Anticommutation bounds for the XY model on a 12-site fragment of the triangular lattice

With Pauli matrices X, Y, Z on 12 sites, H is the sum of
2XᵢXⱼ + YᵢYⱼ on i–j = 1–4, 1–5, 2–3, 2–6, 2–7, 3–7, 3–8, 4–5, 5–6, 5–10, 6–7, 6–10, 6–11, 7–8, 7–11, 8–9, 8–12, 9–12, 10–11
Bound its lowest eigenvalue E₀.

Bounds, including those on the stars' eigenvalues, are rounded outwards (lower ones down, upper ones up). Percentages come from the printed bounds.

The 38 terms alone give E₀ ≥ −19×2 − 19×1 = −57. If strings P anticommute in pairs, (Σ cP)² = Σ c². Split H into such groups, and add up their minima:
  2X₁X₄ + Y₄Y₅ ≥ −√5
  Y₁Y₄ + 2X₁X₅ ≥ −√5
  Y₁Y₅ + 2X₅X₁₀ ≥ −√5
  2X₂X₃ + Y₃Y₈ ≥ −√5
  Y₂Y₃ + 2X₃X₇ ≥ −√5
  2X₂X₆ + Y₆Y₁₀ ≥ −√5
  Y₂Y₆ + 2X₅X₆ ≥ −√5
  2X₂X₇ + Y₃Y₇ ≥ −√5
  Y₂Y₇ + 2X₇X₁₁ ≥ −√5
  2X₃X₈ + Y₇Y₈ ≥ −√5
  2X₄X₅ + Y₅Y₁₀ ≥ −√5
  Y₅Y₆ + 2X₆X₁₁ ≥ −√5
  2X₆X₇ + Y₇Y₁₁ ≥ −√5
  Y₆Y₇ + 2X₇X₈ ≥ −√5
  2X₆X₁₀ + Y₁₀Y₁₁ ≥ −√5
  Y₆Y₁₁ + 2X₁₀X₁₁ ≥ −√5
  2X₈X₉ + Y₈Y₁₂ ≥ −√5
  Y₈Y₉ + 2X₉X₁₂ ≥ −√5
  2X₈X₁₂ + Y₉Y₁₂ ≥ −√5
So E₀ ≥ −19×√5 ≥ −42.486.

Or split H into stars, each with half of each of one site's bonds. Their lowest eigenvalues are at least −2.237 for {1,4,9,12}, −3.233 for {2,3,10,11}, −4.175 for {5,8} and −5.169 for {6,7}, so E₀ ≥ −40.568.

From above, take a stabilizer state with X₁X₄ = Y₁Y₄ = X₂X₃ = X₂X₆ = X₂X₇ = X₃X₈ = X₅X₆ = X₅X₁₀ = X₆X₁₁ = X₉X₁₂ = Y₉Y₁₂ = −1. Then X₇X₈ = X₂X₃·X₂X₇·X₃X₈ = −1, X₇X₁₁ = X₂X₆·X₂X₇·X₆X₁₁ = −1, X₁₀X₁₁ = X₅X₆·X₅X₁₀·X₆X₁₁ = −1, X₃X₇ = X₂X₃·X₂X₇ = +1 (frustrated), X₆X₇ = X₂X₆·X₂X₇ = +1 (frustrated) and X₆X₁₀ = X₅X₆·X₅X₁₀ = +1 (frustrated). The other 21 terms average 0, as each anticommutes with one of these (X₁X₅ with Y₁Y₄, Y₁Y₅ with X₁X₄, Y₂Y₃ with X₂X₆, Y₂Y₆ with X₂X₃, Y₂Y₇ with X₂X₃, Y₃Y₇ with X₂X₃, Y₃Y₈ with X₂X₃, X₄X₅ with Y₁Y₄, …). So E₀ ≤ −12×2 − 2×1 + 3×2 = −20.

A Lanczos vector on 4096 states certifies E₀ ≤ −21.76743. Relative to that upper bound, the groups are 95.2% off, the stars 86% and the stabilizer state 8.1%. A moment bound minimizes ⟨H⟩ requiring only ⟨O†O⟩ ≥ 0, for O in the span of 1 and:
  the 36 single Paulis (78 moments after symmetry): E₀ ≥ −30.988, 42% off
  the 38 terms, knowing only which anticommute (Lovász): E₀ ≥ −42.486, 95.2% off
  the terms, with their true products (237 moments): E₀ ≥ −22.554, 3.6% off
  + all strings on a site or bond (975 moments, 0.7 s): E₀ ≥ −22.021, 1.2% off
  + products of touching terms (2024 moments, 7 s): E₀ ≥ −21.76749, <0.001% off

Uncertified means of each type of term:
term | Lovász | last relaxation | a ground state
XX | −0.894 | −0.431 | −0.431
YY | −0.447 | −0.284 | −0.284